12 repelling beads joined by 18 springs

Classical beads a to l move in three dimensions. Each of the springs ab, al, bc, bj, cd, cg, ck, de, dj, dk, ef, el, fg, gh, hi, hk, ij, kl has the energy r²/2, and each of the 66 pairs of beads adds 1/r, r being their distance. Springs can cross. Enclose the lowest energy E₀.

Bounds are rounded outwards (lower ones down, upper ones up), the best c down, and energies in other dimensions up. Unless stated otherwise, gaps come from the printed bounds, and shares of the gap are rounded so that they add up.

For any w > 0, 1/r ≥ m(w) − wr²/2 with m = (3/2)w^(1/3), and equality at w = 1/r³. Giving each pair a weight w leaves Σ m(w) plus a quadratic form in the positions, with the matrix Ω = L − L(w), where L is the springs' graph Laplacian and L(w) that of the weights. So Ω ⪰ 0 proves E₀ ≥ Σ m(w).

Equal weights. The degrees are 2, 3, 4, 4, 3, 2, 3, 3, 2, 3, 4, 3, and det(λ − L) = λ(λ − 1)²(λ − 2)³(λ − 4)⁴(λ − 6)². Its lowest nonzero root, 1, must cover the eigenvalue 12w of L(w), so w = 0.08333 (rounded down) and E₀ ≥ 43.24.

Paths. There are 18, 30, 18 pairs at graph distances D = 1, 2, 3. Try w = c/D³. By Cauchy–Schwarz a pair's r² is at most D times the sum of r² along a shortest path, so it loads each spring there by c/D², shared equally among such paths. The loads, divided by c, are
bc cg de dj hk kl: 1 + 4/4 + (23/6)/9 = 2.4259
ab al ef fg hi ij: 1 + 3/4 + (19/6)/9 = 2.1019
bj el gh: 1 + 3/4 + (17/6)/9 = 2.0648
cd ck dk: 1 + 3/4 + (7/6)/9 = 1.8796
Loads up to 1 keep Ω ⪰ 0, so c ≈ 0.4122. The unrounded c gives m ≈ 1.1163, 0.5582, 0.3721 and E₀ ≥ 43.53. Testing Ω directly allows c = 0.5508, for 47.95.

Free weights. E is convex in the Gram matrix of the beads, so its minimum in 11 dimensions is easy to find, and its unrounded distances give the best w, here rounded down.
pairs | D | r | w | m | r in 3D
ab al ef fg hi ij | 1 | 1.377 | 0.383 | 1.0893 | 1.37–1.42
bc cg de dj hk kl | 1 | 1.461 | 0.32 | 1.0260 | 1.41–1.61
bj el gh | 1 | 1.373 | 0.386 | 1.0922 | 1.24–1.40
cd ck dk | 1 | 1.144 | 0.667 | 1.3106 | 0.91–1.37
ac ak cf df di ik | 2 | 2.194 | 0.0947 | 0.6837 | 2.11–2.45
ae aj bi fh fl gi | 2 | 2.525 | 0.062 | 0.5937 | 2.36–2.58
bd ch cj dl ek gk | 2 | 1.676 | 0.212 | 0.8944 | 1.35–1.71
bg ej hl | 2 | 2.907 | 0.0407 | 0.5160 | 3.01–3.04
bk ce cl dg dh jk | 2 | 1.905 | 0.144 | 0.7862 | 1.88–2.18
bl eg hj | 2 | 2.048 | 0.116 | 0.7315 | 2.08–2.16
ad ci fk | 3 | 2.190 | 0.0951 | 0.6847 | 1.74–2.14
af ai fi | 3 | 3.621 | 0.021 | 0.4138 | 3.61–3.73
ag ah bf ei fj il | 3 | 3.479 | 0.0237 | 0.4309 | 3.47–3.64
be bh eh gj gl jl | 3 | 2.695 | 0.051 | 0.5563 | 2.64–2.88
Ω has the diagonal 0.736, 1.211, 1.03, 1.03, 1.211, 0.736, 1.211, 1.211, 0.736, 1.211, 1.03, 1.211, and exact elimination finds only the positive pivots 0.736, 0.693, 0.497, 0.877, 0.546, 0.02, 0.09, 0.07, 0.1, 0.004, 0.01. So E₀ ≥ 50.60. Weights of 14 digits (0.01 s) give 50.63, and with the best of 150 descents in 3D,
50.63 ≤ E₀ ≤ 51.10.

Relative to the upper bound, the gap is 15% with equal weights, 15% with paths, 6.2% with the best c and 0.92% with free weights. The relaxed optimum spans 4 dimensions (numerically), with Σx² = 12.8, 12.8, 1.67, 1.67 along its principal axes. The trial has Σx² = 13.9, 13.4, 2.41. Of the gap, from unrounded values, 10.8% is the quadratic form Ω, and the tangents lose 89.2%, led by the rows of cd (37.4%), bd (17.4%) and ad (7.5%). The best energies found in 1D (69.50) and in 2D (51.90) obey the same bound.